An electron around a charged core in a spherical shell: local-energy bounds

In effective atomic units, H = −½∇² − 1/r acts in the 3D continuum region 3 < r < 9, with ψ = 0 on both walls. Bound E, the lowest level with ℓ = 0, from both sides. Levels are counted within that sector.

Bounds, including intermediate ones, are rounded outwards (lower ones down, upper ones up). Gaps and shortfalls come from the printed numbers.

Since −1/r ≥ −1/3, and the lowest level without it is at least 0.137, E ≥ −0.1964. Removing the walls at r = 3 and 9 lowers every level, to the Coulomb level n = 1, so E ≥ −1²/(2·1²) = −0.5000.

Put r = 3 + 6x and write the radial function as f(x)/r. On 0 < x < 1,
  Hf = [−(1 + 2x)f″ − 24f]/(72 + 144x).
The boundary conditions are f(0) = 0 and f(1) = 0. If f > 0 inside, E lies between the extremes of the local energy e = Hf/f (Barta). For e to stay finite, f needs f″(0) = 0 and f″(1) = 0.

For f = a₀ + a₁x + a₂x² + a₃x³ + a₄x⁴ that means a₀ = 0, a₂ = 0, a₀ + a₁ + a₂ + a₃ + a₄ = 0 and a₂ + 3a₃ + 6a₄ = 0, so f = x − 2x³ + x⁴ = x(1 − x)(1 + x − x²). Then e = (−1 + 2x²)/(6 + 18x + 6x² − 12x³), which is least at x = 0 and greatest at x = 1, so −1/6 ≤ E ≤ 1/18.

Degree 6 allows:
  f = x(1 − x)(7 + 7x − 17x² + 10x³ − 2x⁴) = 7x − 24x³ + 27x⁴ − 12x⁵ + 2x⁶,
  f′ = 7 − 72x² + 108x³ − 60x⁴ + 12x⁵,
  f″ = −144x + 324x² − 240x³ + 60x⁴,
  (72 + 144x)·Hf = −24x − 36x² + 168x³ − 228x⁴ + 168x⁵ − 48x⁶,
  e = (−2 − 5x + 9x² − 10x³ + 4x⁴)/(42 + 126x − 18x² − 144x³ + 108x⁴ − 24x⁵).
Expand both polynomials in x^j(1 − x)^(5 − j):
j | numerator | denominator | ratio
0 | −2 | 42 | −0.0476
1 | −15 | 336 | −0.0446
2 | −31 | 906 | −0.0342
3 | −33 | 978 | −0.0337
4 | −19 | 480 | −0.0396
5 | −4 | 90 | −0.0444
The denominators are positive, so f has no other zero and e is a weighted mean of the ratios. Rows 0 and 3, rounded outwards, prove −0.0477 ≤ E ≤ −0.0337. Subdivision sharpens that to −0.0477 ≤ E ≤ −0.0366, with e least at x = 0.

Degree 10 does better:
  f = x(1 − x)(69 + 69x − 175x² + 101x³ + 20x⁴ − 76x⁵ + 63x⁶ − 27x⁷ + 5x⁸) = 69x − 244x³ + 276x⁴ − 81x⁵ − 96x⁶ + 139x⁷ − 90x⁸ + 32x⁹ − 5x¹⁰,
  f′ = 69 − 732x² + 1104x³ − 405x⁴ − 576x⁵ + 973x⁶ − 720x⁷ + 288x⁸ − 50x⁹,
  f″ = −1464x + 3312x² − 1620x³ − 2880x⁴ + 5838x⁵ − 5040x⁶ + 2304x⁷ − 450x⁸,
  (72 + 144x)·Hf = −192x − 384x² + 852x³ − 504x⁴ + 1866x⁵ − 4332x⁶ + 4440x⁷ − 1998x⁸ + 132x⁹ + 120x¹⁰,
  e = (−32 − 96x + 46x² − 38x³ + 273x⁴ − 449x⁵ + 291x⁶ − 42x⁷ − 20x⁸)/(828 + 2484x − 444x² − 2988x³ + 2664x⁴ − 432x⁵ − 1068x⁶ + 1188x⁷ − 588x⁸ + 120x⁹).
Expand both polynomials in x^j(1 − x)^(9 − j):
j | numerator | denominator | ratio
0 | −32 | 828 | −0.038647
1 | −384 | 9936 | −0.038647
2 | −1874 | 49236 | −0.038062
3 | −5092 | 133008 | −0.038283
4 | −8397 | 218844 | −0.038370
5 | −8796 | 230736 | −0.038121
6 | −5989 | 157200 | −0.038098
7 | −2577 | 67248 | −0.038321
8 | −624 | 16464 | −0.037901
9 | −67 | 1764 | −0.037982
Rows 0 and 8, rounded outwards, prove −0.038648 ≤ E ≤ −0.037900.

The next level in the sector is Δ ≈ 0.407 higher. Polynomials fitted to flatten e about a numerical solution's energy, checked exactly, give:
degree | lower | upper | gap/Δ | seconds
6 | −0.0394 | −0.0372 | 0.0054 | 0.008
8 | −0.03850 | −0.03795 | 0.0014 | 0.01
10 | −0.038244 | −0.038213 | 7.6e-5 | 0.02
12 | −0.0382299 | −0.0382281 | 4.4e-6 | 0.02
15 | −0.038228995 | −0.038228968 | 6.6e-8 | 0.03

At E ≈ −0.03823 the eigenfunction's series begins x − 3.54x³ + 4x⁴ − 1.04x⁵, and f/69 begins x − 3.54x³ + 4x⁴ − 1.17x⁵. The printed f of degree 10 has ⟨r⟩ ≈ 5.824, against 5.824 for the eigenfunction (both uncertified). Its bounds are 0.0018 Δ apart, while its mean energy is only 3.2e-8 Δ above E (from unrounded values). The comparison bounds fall short of the best upper bound by 0.39 Δ (potential's minimum) and 1.1 Δ (free atom).

Local-energy bounds on the same level as the outer wall moves:
outer wall's r | lower | upper
7.2 | 0.07792 | 0.07793
8.4 | −0.01389 | −0.01388
9 | −0.03823 | −0.03822
10.8 | −0.07540 | −0.07539
The level crosses zero between r = 7.2 and 8.4.